Enclosing the natural occupation numbers of hydroxylamine

Hydroxylamine, H₃NO, has the SMILES NO, whose order numbers its heavy atoms. The conformer taken has these (x, y, z) in Å and their images under x → −x: N1 (0, 0.05, −0.52), O2 (0, 0.02, 0.92), H on N1 (−0.81, −0.52, −0.77), H on O2 (0, 0.96, 1.15). Ĥ is the Coulomb Hamiltonian of 8 electrons (10 more are frozen) in 8 orbitals: 5a′² 6a′² 2a″² 7a′² of Hartree–Fock (RHF) in cc-pVDZ, and the span of their 4 most occupied MP2 natural virtuals. Its rounded integrals define a finite-basis problem, not the continuum one. Energies are in mEh, with totals counted from E(RHF) = −130.996 Eh. The Fock levels are 5a′ −662 (62% on O2), 6a′ −605 (50% on O2), 2a″ −471 (82% on O2), 7a′ −422 (74% on N1), 8a′ 537 (52% on N1), 9a′ 950, 10a′ 1008 and 3a″ 1186. Percentages are uncertified weights of orbitals on atoms and, below, of vectors in excitations i → a of the RHF determinant (only the largest are listed).

ψ is the lowest of 924 ¹A′ states (in Cs), and n₁ ≥ … ≥ n₈ are the eigenvalues of its spin-summed one-electron density matrix. Given sharp floors L under its energy and β under the next level, bound them from the energies E and occupations of trial states φ: configuration interaction truncated by excitation rank. Bounds are rounded outwards. Widths are taken from the printed bounds; other table entries, intermediate steps and diagnostics use unrounded values.

As an exception, sums of occupations come from their rounded bounds. The margin (±) from Weyl's inequality is rounded up.

The second ¹A′ level (92% 7a′ → 8a′), rounded down, is β = 412. A verified Cholesky factorization of Ĥ − β plus a rank-one term proves that only ψ lies below it (this step needs the whole matrix, and is not timed below). A converged Temple bound gives L ≈ −90.124. By Eckart, the angle between φ and ψ has sin²θ ≤ (E − L)/(β − L). Half of any orbital's occupation is a probability, sin²α, and no measurement separates two states by more than their angle, so α moves by at most θ. By min–max this holds for each n_k.

CISD lies 3.1362 above L, so θ ≤ arcsin √(3.1362/502.124) ≈ 0.07912. Its n₅ = 0.0307 has α = 0.1242, so ψ's lies between 2 sin²(0.1242 − θ) and 2 sin²(0.1242 + θ), in [0.004, 0.082]. Its n₄ = 1.9711 has α = 1.4502, so ψ's lies between 2 sin²(1.4502 − θ) and 2 sin²(1.4502 + θ), in [1.921, 1.997]. Weyl's inequality with the trace distance gives only n₅ = 0.0307 ± 0.159, which does not even prove it positive. The last column divides by the uncertified true n₅ = 0.0342.
φ | dimension | ms to find φ | E − L | θ ≤ | true θ (uncertified) | n₄ of φ | of ψ | n₅ of φ | of ψ | width/n₅
RHF | 1 | <0.1 | 90.1 | 0.438 | 0.19 | 2 | [1.641, 2] | 0 | [0, 0.359] | 10
CISD | 87 | 0.6 | 3.14 | 0.0792 | 0.028 | 1.9711 | [1.921, 1.997] | 0.0307 | [0.004, 0.082] | 2.3
CISDT | 299 | 4 | 2.88 | 0.0758 | 0.026 | 1.9706 | [1.923, 1.996] | 0.0313 | [0.004, 0.080] | 2.2
CISDTQ | 625 | 23 | 0.0368 | 0.00857 | 0.0025 | 1.9679 | [1.9634, 1.9721] | 0.0341 | [0.0298, 0.0387] | 0.26
CISDTQ5 | 837 | 52 | 0.0286 | 0.00755 | 0.0021 | 1.9679 | [1.9639, 1.9716] | 0.0341 | [0.0303, 0.0382] | 0.23
CISDTQ56 | 913 | 70 | 0.000102 | 0.000452 | 0.00011 | 1.9678 | [1.96762, 1.96808] | 0.0342 | [0.03394, 0.03442] | 0.014

With CISDTQ56's θ ≤ 0.000452:
occupation | φ's natural orbital | in φ | α | in ψ
n₁ | 42% 7a′ | 1.98929 | 1.49754 | [1.98915, 1.98942]
n₂ | 100% 2a″ | 1.98687 | 1.48968 | [1.98672, 1.98702]
n₃ | 67% 5a′ | 1.98036 | 1.47155 | [1.98018, 1.98055]
n₄ | 63% 6a′ | 1.96785 | 1.44366 | [1.96762, 1.96808]
n₅ | 98% 8a′ | 0.03418 | 0.13111 | [0.03394, 0.03442]
n₆ | 83% 9a′ | 0.01821 | 0.09556 | [0.01803, 0.01838]
n₇ | 100% 3a″ | 0.01252 | 0.07919 | [0.01237, 0.01267]
n₈ | 82% 10a′ | 0.01073 | 0.07330 | [0.01059, 0.01086]

The weak occupations, from n₅ on, add up to [0.0749, 0.0764], while 8 less the others gives [0.0749, 0.0764]. Between 0.02 and 1.98, a common rule for choosing active orbitals, lie n₄ to n₅, and provably no others. Lowering L by 0.1 would widen n₅ to [0.027, 0.042], by 1 to [0.014, 0.062] and by 10 to [0, 0.144].

Varying N1–O2 (moving its two sides rigidly), with new orbitals, CISDTQ56 gives:
N1–O2 | E − L | β − L | θ ≤ | n₄ of φ | of ψ | n₅ of φ | of ψ
1.30 Å | 5.25×10⁻⁵ | 639 | 0.000287 | 1.9797 (7a′) | [1.97955, 1.97979] | 0.0217 (8a′) | [0.02160, 0.02184]
1.44 Å | 0.000102 | 502 | 0.000452 | 1.9678 (6a′) | [1.96762, 1.96808] | 0.0342 (8a′) | [0.03394, 0.03442]
1.70 Å | 0.000262 | 318 | 0.000907 | 1.9257 (7a′) | [1.9250, 1.9265] | 0.0768 (8a′) | [0.0760, 0.0775]
1.90 Å | 0.000475 | 234 | 0.00143 | 1.8666 (7a′) | [1.8651, 1.8680] | 0.1360 (8a′) | [0.1346, 0.1375]
2.30 Å | 0.00104 | 146 | 0.00267 | 1.6603 (7a′) | [1.6562, 1.6643] | 0.3414 (8a′) | [0.3374, 0.3455]

So n₅ rises at each step from 1.30 Å to 2.30 Å.